A ground-state mean from energy bounds: a cluster–Ising model on an open chain of three sites

Each site has a spin ½ with Pauli matrices X, Y, Z, and a string is a product of these. Enclose ⟨O⟩ in any ground state, for
  (a) H = −X₁Z₂ − Z₁X₂Z₃ − Z₂X₃ − X₁X₂ − X₂X₃
    O = X₁Z₂
  (b) H = −3X₁Z₂ − 2Z₁X₂Z₃ − 3Z₂X₃ − X₁X₂ − X₂X₃
    O = X₁X₂ + X₂X₃
  (c) H = −2X₁Z₂ − Z₁X₂Z₃ − 2Z₂X₃ − 2X₁X₂ − 2X₂X₃
    O = Z₁X₂Z₃

Bounds are rounded outwards (lower ones down, upper ones up). Percentages come from the rounded numbers as printed.

(a) For an upper bound, take the state (unnormalized, with Z = 1 on ↑):
  |↑↑↑⟩ + 2|↑↑↓⟩ + 2|↑↓↑⟩ − |↑↓↓⟩ + 2|↓↑↑⟩ + |↓↑↓⟩ − |↓↓↑⟩ + 2|↓↓↓⟩ on sites 1, 2 and 3, with ⟨X₁X₂⟩ = ⟨X₂X₃⟩ = 3/5, ⟨X₁Z₂⟩ = ⟨Z₂X₃⟩ = ⟨Z₁X₂Z₃⟩ = 4/5
This gives ⟨H⟩ = −4/5 − 4/5 − 4/5 − 3/5 − 3/5 = −18/5 = −3.6.

If K = H + λO has ⟨K⟩ ≥ L in every state, then in a ground state λ⟨O⟩ is at least L minus the trial energy.

For λ = 1/2, K = −(1/2)X₁Z₂ − Z₁X₂Z₃ − Z₂X₃ − X₁X₂ − X₂X₃. On any set of mutually anticommuting strings P, Σ⟨P⟩² ≤ 1, because the operator Σ⟨P⟩P has the mean Σ⟨P⟩² and squares to that same number. These inequalities can be added with weights. The weighted sets
  2 × {X₁Z₂, X₁X₂}
  3 × {Z₂X₃, X₁X₂}
  1 × {Z₂X₃, X₂X₃}
  4 × {Z₁X₂Z₃, X₂X₃}
add up to 2⟨X₁Z₂⟩² + 4⟨Z₁X₂Z₃⟩² + 4⟨Z₂X₃⟩² + 5⟨X₁X₂⟩² + 5⟨X₂X₃⟩² ≤ 10. By Cauchy–Schwarz, with each squared coupling divided by its coefficient in that sum,
  ⟨K⟩² ≤ 10·((1/4)/2 + 1/4 + 1/4 + 1/5 + 1/5) = 41/4,
so ⟨O⟩ ≥ (−√(41/4) + 3.6)/(1/2) ≥ 0.796.

For λ = −1/2, K = −(3/2)X₁Z₂ − Z₁X₂Z₃ − Z₂X₃ − X₁X₂ − X₂X₃. The weighted sets
  6 × {X₁Z₂, X₁X₂}
  1 × {Z₂X₃, X₁X₂}
  3 × {Z₂X₃, X₂X₃}
  4 × {Z₁X₂Z₃, X₂X₃}
add up to 6⟨X₁Z₂⟩² + 4⟨Z₁X₂Z₃⟩² + 4⟨Z₂X₃⟩² + 7⟨X₁X₂⟩² + 7⟨X₂X₃⟩² ≤ 14. By Cauchy–Schwarz,
  ⟨K⟩² ≤ 14·((9/4)/6 + 1/4 + 1/4 + 1/7 + 1/7) = 65/4,
so ⟨O⟩ ≤ (√(65/4) − 3.6)/(1/2) ≤ 0.863.

Hence 0.796 ≤ ⟨O⟩ ≤ 0.863, which is 3.4% of [−1, 1]. Numerically (uncertified) ⟨O⟩ ≈ 0.832.

(b) For an upper bound, take the state:
  3|↑↑↑⟩ + 4|↑↑↓⟩ + 4|↑↓↑⟩ − 3|↑↓↓⟩ + 4|↓↑↑⟩ + 3|↓↑↓⟩ − 3|↓↓↑⟩ + 4|↓↓↓⟩ on sites 1, 2 and 3, with ⟨X₁X₂⟩ = ⟨X₂X₃⟩ = 7/25, ⟨X₁Z₂⟩ = ⟨Z₂X₃⟩ = ⟨Z₁X₂Z₃⟩ = 24/25
This gives ⟨H⟩ = −3·(24/25) − 2·(24/25) − 3·(24/25) − 7/25 − 7/25 = −8.24.

For λ = 1/2, K = −3X₁Z₂ − 2Z₁X₂Z₃ − 3Z₂X₃ − (1/2)X₁X₂ − (1/2)X₂X₃. The weighted sets
  3 × {X₁Z₂, X₁X₂}
  1 × {Z₂X₃, X₁X₂}
  2 × {Z₂X₃, X₂X₃}
  2 × {Z₁X₂Z₃, X₂X₃}
add up to 3⟨X₁Z₂⟩² + 2⟨Z₁X₂Z₃⟩² + 3⟨Z₂X₃⟩² + 4⟨X₁X₂⟩² + 4⟨X₂X₃⟩² ≤ 8. By Cauchy–Schwarz,
  ⟨K⟩² ≤ 8·(9/3 + 4/2 + 9/3 + (1/4)/4 + (1/4)/4) = 65,
so ⟨O⟩ ≥ (−√65 + 8.24)/(1/2) ≥ 0.355.

For λ = −1/2, K = −3X₁Z₂ − 2Z₁X₂Z₃ − 3Z₂X₃ − (3/2)X₁X₂ − (3/2)X₂X₃. The weighted sets
  3 × {X₁Z₂, X₁X₂}
  1 × {Z₂X₃, X₁X₂}
  2 × {Z₂X₃, X₂X₃}
  2 × {Z₁X₂Z₃, X₂X₃}
add up to 3⟨X₁Z₂⟩² + 2⟨Z₁X₂Z₃⟩² + 3⟨Z₂X₃⟩² + 4⟨X₁X₂⟩² + 4⟨X₂X₃⟩² ≤ 8. By Cauchy–Schwarz,
  ⟨K⟩² ≤ 8·(9/3 + 4/2 + 9/3 + (9/4)/4 + (9/4)/4) = 73,
so ⟨O⟩ ≤ (√73 − 8.24)/(1/2) ≤ 0.609.

Hence 0.355 ≤ ⟨O⟩ ≤ 0.609, which is 6.4% of [−2, 2]. Numerically ⟨O⟩ ≈ 0.485.

(c) For an upper bound, take the state:
  |↑↑↑⟩ + 2|↑↑↓⟩ + 2|↑↓↑⟩ − |↑↓↓⟩ + 2|↓↑↑⟩ + |↓↑↓⟩ − |↓↓↑⟩ + 2|↓↓↓⟩ on sites 1, 2 and 3, with ⟨X₁X₂⟩ = ⟨X₂X₃⟩ = 3/5, ⟨X₁Z₂⟩ = ⟨Z₂X₃⟩ = ⟨Z₁X₂Z₃⟩ = 4/5
This gives ⟨H⟩ = −2·(4/5) − 4/5 − 2·(4/5) − 2·(3/5) − 2·(3/5) = −32/5 = −6.4.

For λ = 1/2, K = −2X₁Z₂ − (1/2)Z₁X₂Z₃ − 2Z₂X₃ − 2X₁X₂ − 2X₂X₃. The weighted sets
  8 × {X₁Z₂, X₁X₂}
  1 × {Z₂X₃, X₁X₂}
  7 × {Z₂X₃, X₂X₃}
  2 × {Z₁X₂Z₃, X₂X₃}
add up to 8⟨X₁Z₂⟩² + 2⟨Z₁X₂Z₃⟩² + 8⟨Z₂X₃⟩² + 9⟨X₁X₂⟩² + 9⟨X₂X₃⟩² ≤ 18. By Cauchy–Schwarz,
  ⟨K⟩² ≤ 18·(4/8 + (1/4)/2 + 4/8 + 4/9 + 4/9) = 145/4,
so ⟨O⟩ ≥ (−√(145/4) + 6.4)/(1/2) ≥ 0.758.

For λ = −1/2, K = −2X₁Z₂ − (3/2)Z₁X₂Z₃ − 2Z₂X₃ − 2X₁X₂ − 2X₂X₃. The weighted sets
  5 × {X₁Z₂, X₁X₂}
  2 × {Z₂X₃, X₁X₂}
  3 × {Z₂X₃, X₂X₃}
  4 × {Z₁X₂Z₃, X₂X₃}
add up to 5⟨X₁Z₂⟩² + 4⟨Z₁X₂Z₃⟩² + 5⟨Z₂X₃⟩² + 7⟨X₁X₂⟩² + 7⟨X₂X₃⟩² ≤ 14. By Cauchy–Schwarz,
  ⟨K⟩² ≤ 14·(4/5 + (9/4)/4 + 4/5 + 4/7 + 4/7) = 1851/40,
so ⟨O⟩ ≤ (√(1851/40) − 6.4)/(1/2) ≤ 0.806.

Hence 0.758 ≤ ⟨O⟩ ≤ 0.806, which is 2.4% of [−1, 1]. Numerically ⟨O⟩ ≈ 0.781.